Proving Temple's hypothesis for ¹Σ⁺, ³Σ⁺ and ³Π in LiHe₂⁵⁺ (line, R = 1 bohr)

Two electrons move in the continuum around fixed nuclei: Li, He(1) and He(2) lie on a line in that order, with spacing R, where R = 1. In atomic units Ĥ = h₁ + h₂ + 1/r₁₂, with h = −∇²/2 − 3/r_Li − 2/r_He(1) − 2/r_He(2). Energies omit the nuclear repulsion, 4/1 + 6/1 + 6/2 = 13. The point group is C∞v, of whose rotations about the z axis only multiples of 45° are used to sort the states. In each of the sectors ¹Σ⁺ (totally symmetric), ³Σ⁺ and ³Π (transforming like x), the levels are E₀ ≤ E₁ ≤ …, with each multiplet counted once. How much repulsion must a bound on E₁ keep for Temple's inequality to bound E₀?

Bounds are rounded outwards (lower ones and ρ down, upper ones up). Gaps and widths come from the printed numbers, and the gaps are rounded up.

For a normalized ψ of K symmetrized correlated Gaussians, λ = ⟨Ĥ⟩ is an upper bound and r = (Ĥ − λ)ψ is the residual. If λ < ρ ≤ E₁, then (Ĥ − E₀)(Ĥ − ρ) ≥ 0, which gives Temple's E₀ ≥ λ − ‖r‖²/(ρ − λ). Even with half its kinetic energy, h is certified to stay above −13.4. So with T the electrons' kinetic energy and any s > 0, Ĥ + c ≥ (T + s)/2 for c = 26.8 + s/2. Dividing the product by Ĥ + c discounts the residual's short wavelengths, and gives the weighted bound E₀ ≥ λ − μ(ρ + c)/(ρ − λ) for a certified μ ≥ 2⟨r|(T + s)⁻¹|r⟩. Both norms are rounded up far enough to cover the rounding of λ.

The states of h below −1.09 are counted by the eigenvalues above 1 of its Birman–Schwinger kernel. Expanding that in 1950 Sturmians, with a bound on the rest, shows that eigenvalue number 32 is at most 0.973, so there are only 31: 11×σ + 6×π + 3×δ + φ. Gaussian orbitals |i⟩ approximate those, and 3×π + 4×σ + δ more, marked °, allow for correlation. Bounds on their residuals prove h ≥ Σ eᵢ|i⟩⟨i| − 1.09(1 − P), where P projects on all 43. These are the main ones used below, with their radius about the centre of charge, their mean inverse distance from each kind of centre (which shows where they sit) and their e:

orbital | √⟨r²⟩ | ⟨1/r_Li⟩ | ⟨1/r_He(1)⟩ | ⟨1/r_He(2)⟩ | e
1σ | 0.865 | 2.52 | 1.45 | 0.64 | −7.825
2σ | 0.967 | 1.33 | 1.70 | 1.37 | −6.193
3σ | 1.27 | 0.90 | 1.36 | 1.74 | −4.366
1π | 1.29 | 0.87 | 0.96 | 0.66 | −3.749
4σ | 1.8 | 0.82 | 0.70 | 0.53 | −3.003
2π | 1.7 | 0.70 | 0.70 | 0.71 | −2.663
5σ | 2.1 | 0.70 | 0.67 | 0.56 | −2.536
6σ | 2.7 | 0.44 | 0.59 | 0.63 | −1.976
3π | 2.6 | 0.49 | 0.54 | 0.43 | −1.974
4π | 2.5 | 0.49 | 0.47 | 0.50 | −1.638
5π | 3.4 | 0.40 | 0.40 | 0.39 | −1.481
10σ | 4.6 | 0.28 | 0.35 | 0.35 | −1.178
8π° | 2.2 | 0.94 | 0.85 | 0.79 | −0.659
14σ° | 2.0 | 1.80 | 1.25 | 1.25 | −0.080
15σ° | 1.9 | 1.18 | 1.80 | 1.18 | −0.008

Without repulsion a configuration has its bare energy, the sum of its e. A state with an electron outside P is only known to lie above −7.825 − 1.09 = −8.915, a ceiling on every bound from these orbitals. Bazley's projection restores part of the repulsion: by Cauchy–Schwarz, 1/r₁₂ is at least the operator that is (Q r₁₂ Q)⁻¹ on a set Q of configurations and 0 elsewhere, so that replacement lowers every level. A bound is set either by an eigenvalue of the matrix inside Q or by something left outside. Q starts from the lowest two configurations. Each later step adds the lowest one outside if that holds the bound down, and otherwise the one that gains most at that step. The first few give a certificate: with their bare energies D on a diagonal and a rounded matrix M ≥ Q r₁₂ Q, completing squares in D + M⁻¹ − x leaves as many negative ones as there are eigenvalues below x. That is done with the exact M⁻¹ and shown rounded, without terms under 0.0005, and rounding M and x can leave it a little below the table's row for the same configurations. The conclusions use each table's last row, and not these short certificates. Each table also shows how far below λ the two bounds on E₀ fall with that ρ, rounded up.

¹Σ⁺ has 15·16/2 (σ⊗σ) + 9·10/2 (π⊗π) + 4·5/2 (δ⊗δ) + 1·2/2 (φ⊗φ) = 176 configurations. With K = 256 (28 s), λ = −14.211007, ‖r‖² = 0.436, s = 5, c = 29.3 and μ = 1.02×10⁻⁵.

added to Q | its bare energy | ρ set by | ρ | ρ − λ | Temple gap | weighted gap
nothing |  | 1σ 2σ | −14.018 | 0.193007 | 2.26 | 0.000808
(1σ)² | −7.825 − 7.825 = −15.650 | 1σ 2σ | −14.018 | 0.193007 | 2.26 | 0.000808
1σ 2σ | −7.825 − 6.193 = −14.018 | Q's matrix | −13.005 | 1.206007 | 0.362 | 0.000138
1σ 3σ | −7.825 − 4.366 = −12.191 | Q's matrix | −12.948 | 1.263007 | 0.346 | 0.000133
1σ 5σ | −7.825 − 2.536 = −10.361 | Q's matrix | −12.940 | 1.271007 | 0.344 | 0.000132
2σ 4σ | −6.193 − 3.003 = −9.196 | Q's matrix | −12.933 | 1.278007 | 0.342 | 0.000131
1σ 14σ° | −7.825 − 0.080 = −7.905 | Q's matrix | −12.926 | 1.285007 | 0.340 | 0.000130
all 176 |  | Q's matrix | −12.831 | 1.380007 | 0.316 | 0.000122

Dropping the repulsion already gives ρ > λ. For the first three, with x = −12.95:

rows of M | rows of M⁻¹, to four decimals | diagonal of D + M⁻¹ − x
0.850  −0.202  0.085 | 1.2315  0.2300  −0.0040 | −1.4685
−0.202  1.074  −0.428 | 0.2300  1.0894  0.2888 | 0.0214
0.085  −0.428  1.547 | −0.0040  0.2888  0.7265 | 1.4855

The quadratic form is about 1.486(v₃ − 0.003v₁ + 0.194v₂)² − 1.468(v₁ − 0.157v₂)² + 0.0016v₂². Outside Q nothing is below (2σ)² at −12.386, so E₁ ≥ −12.95, against the table's −12.948.

³Σ⁺ has 15·14/2 (σ⊗σ) + 9·8/2 (π⊗π) + 4·3/2 (δ⊗δ) = 147 configurations. With K = 256 (28 s), λ = −13.2449327, ‖r‖² = 0.412, s = 5, c = 29.3 and μ = 8.86×10⁻⁶.

added to Q | its bare energy | ρ set by | ρ | ρ − λ | Temple gap | weighted gap
nothing |  | 1σ 3σ | −12.191 | 1.0539327 | 0.391 | 0.0001439
1σ 2σ | −7.825 − 6.193 = −14.018 | 1σ 3σ | −12.191 | 1.0539327 | 0.391 | 0.0001439
1σ 3σ | −7.825 − 4.366 = −12.191 | Q's matrix | −11.542 | 1.7029327 | 0.242 | 0.0000924
1σ 6σ | −7.825 − 1.976 = −9.801 | Q's matrix | −11.532 | 1.7129327 | 0.241 | 0.0000920
1σ 14σ° | −7.825 − 0.080 = −7.905 | Q's matrix | −11.524 | 1.7209327 | 0.240 | 0.0000916
1σ 10σ | −7.825 − 1.178 = −9.003 | Q's matrix | −11.519 | 1.7259327 | 0.239 | 0.0000913
1σ 15σ° | −7.825 − 0.008 = −7.833 | Q's matrix | −11.514 | 1.7309327 | 0.239 | 0.0000911
all 147 |  | Q's matrix | −11.470 | 1.7749327 | 0.233 | 0.0000891

Dropping the repulsion already gives ρ > λ. For the first three, with x = −11.532:

rows of M | rows of M⁻¹, to four decimals | diagonal of D + M⁻¹ − x
1.454  −0.302  −0.030 | 0.7166  0.1366  0.0210 | −1.7694
−0.302  1.627  −0.279 | 0.1366  0.6512  0.0653 | −0.0078
−0.030  −0.279  2.845 | 0.0210  0.0653  0.3581 | 2.0891

The quadratic form is about 2.089(v₃ + 0.010v₁ + 0.031v₂)² − 1.770(v₁ − 0.077v₂)² + 0.0006v₂². Outside Q nothing is below 1σ 4σ at −10.828, so E₁ ≥ −11.532.

³Π has 15·9 (σ⊗π) + 9·4 (π⊗δ) + 4·1 (δ⊗φ) = 175 configurations. With K = 256 (45 s), λ = −10.802578, ‖r‖² = 0.310, s = 5, c = 29.3 and μ = 3.51×10⁻⁵. This ψ also reaches ³Φ, which Bazley's bound puts above −8.915.

added to Q | its bare energy | ρ set by | ρ | ρ − λ | Temple gap | weighted gap
nothing |  | 1σ 2π | −10.488 | 0.314578 | 0.986 | 0.002100
1σ 1π | −7.825 − 3.749 = −11.574 | 1σ 2π | −10.488 | 0.314578 | 0.986 | 0.002100
1σ 2π | −7.825 − 2.663 = −10.488 | 2σ 1π | −9.942 | 0.860578 | 0.361 | 0.000790
2σ 1π | −6.193 − 3.749 = −9.942 | Q's matrix | −9.933 | 0.869578 | 0.357 | 0.000782
1σ 5π | −7.825 − 1.481 = −9.306 | Q's matrix | −9.921 | 0.881578 | 0.352 | 0.000772
1σ 8π° | −7.825 − 0.659 = −8.484 | Q's matrix | −9.910 | 0.892578 | 0.348 | 0.000763
1σ 4π | −7.825 − 1.638 = −9.463 | Q's matrix | −9.906 | 0.896578 | 0.346 | 0.000760
all 175 |  | Q's matrix | −9.882 | 0.920578 | 0.337 | 0.000741

Dropping the repulsion already gives ρ > λ. For the first three, with x = −9.933:

rows of M | rows of M⁻¹, to four decimals | diagonal of D + M⁻¹ − x
1.457  −0.202  −0.008 | 0.6971  0.0769  0.0103 | −0.9439
−0.202  1.848  −0.134 | 0.0769  0.5530  0.0484 | −0.0020
−0.008  −0.134  1.544 | 0.0103  0.0484  0.6519 | 0.6429

The quadratic form is about −0.944(v₁ − 0.082v₂ − 0.011v₃)² + 0.643(v₃ + 0.077v₂)² + 0.0005v₂². Outside Q nothing is below 1σ 3π at −9.799, so E₁ ≥ −9.933.

Below, E₀ is enclosed by λ and the smallest gap. Separate Ritz calculations bound E₁ from above. The width of E₀'s enclosure is given relative to the ionization energy (the ion's ground energy, from a separate trial function, less this level's upper bound: −7.819 + 14.211 = 6.392 for ¹Σ⁺, −7.819 + 13.244 = 5.425 for ³Σ⁺, −7.819 + 10.802 = 2.983 for ³Π).

sector | leading configurations of E₀ → E₁ (uncertified) | E₀ | width | E₁ | E₁ − E₀
¹Σ⁺ | (1σ)² (93%) → 1σ 2σ (86%) | [−14.211129, −14.211007] | 0.0019% | [−12.831, −12.734] | [1.380, 1.478]
³Σ⁺ | 1σ 2σ (98%) → 1σ 3σ (98%) | [−13.2450218, −13.2449327] | 0.0016% | [−11.47, −11.445] | [1.774, 1.801]
³Π | 1σ 1π (97%) → 1σ 2π (95%) | [−10.803319, −10.802578] | 0.025% | [−9.882, −9.860] | [0.920, 0.944]

The second Ritz value of ψ's Gaussians, −11.442 in ³Σ⁺ and −9.850 in ³Π, is above E₁ and would be a false ρ. The lowest triplet is ³Σ⁺, as the same methods give ³Π ≥ −10.803319, ³Δ ≥ −9.506 and at least −8.915 in every other sector.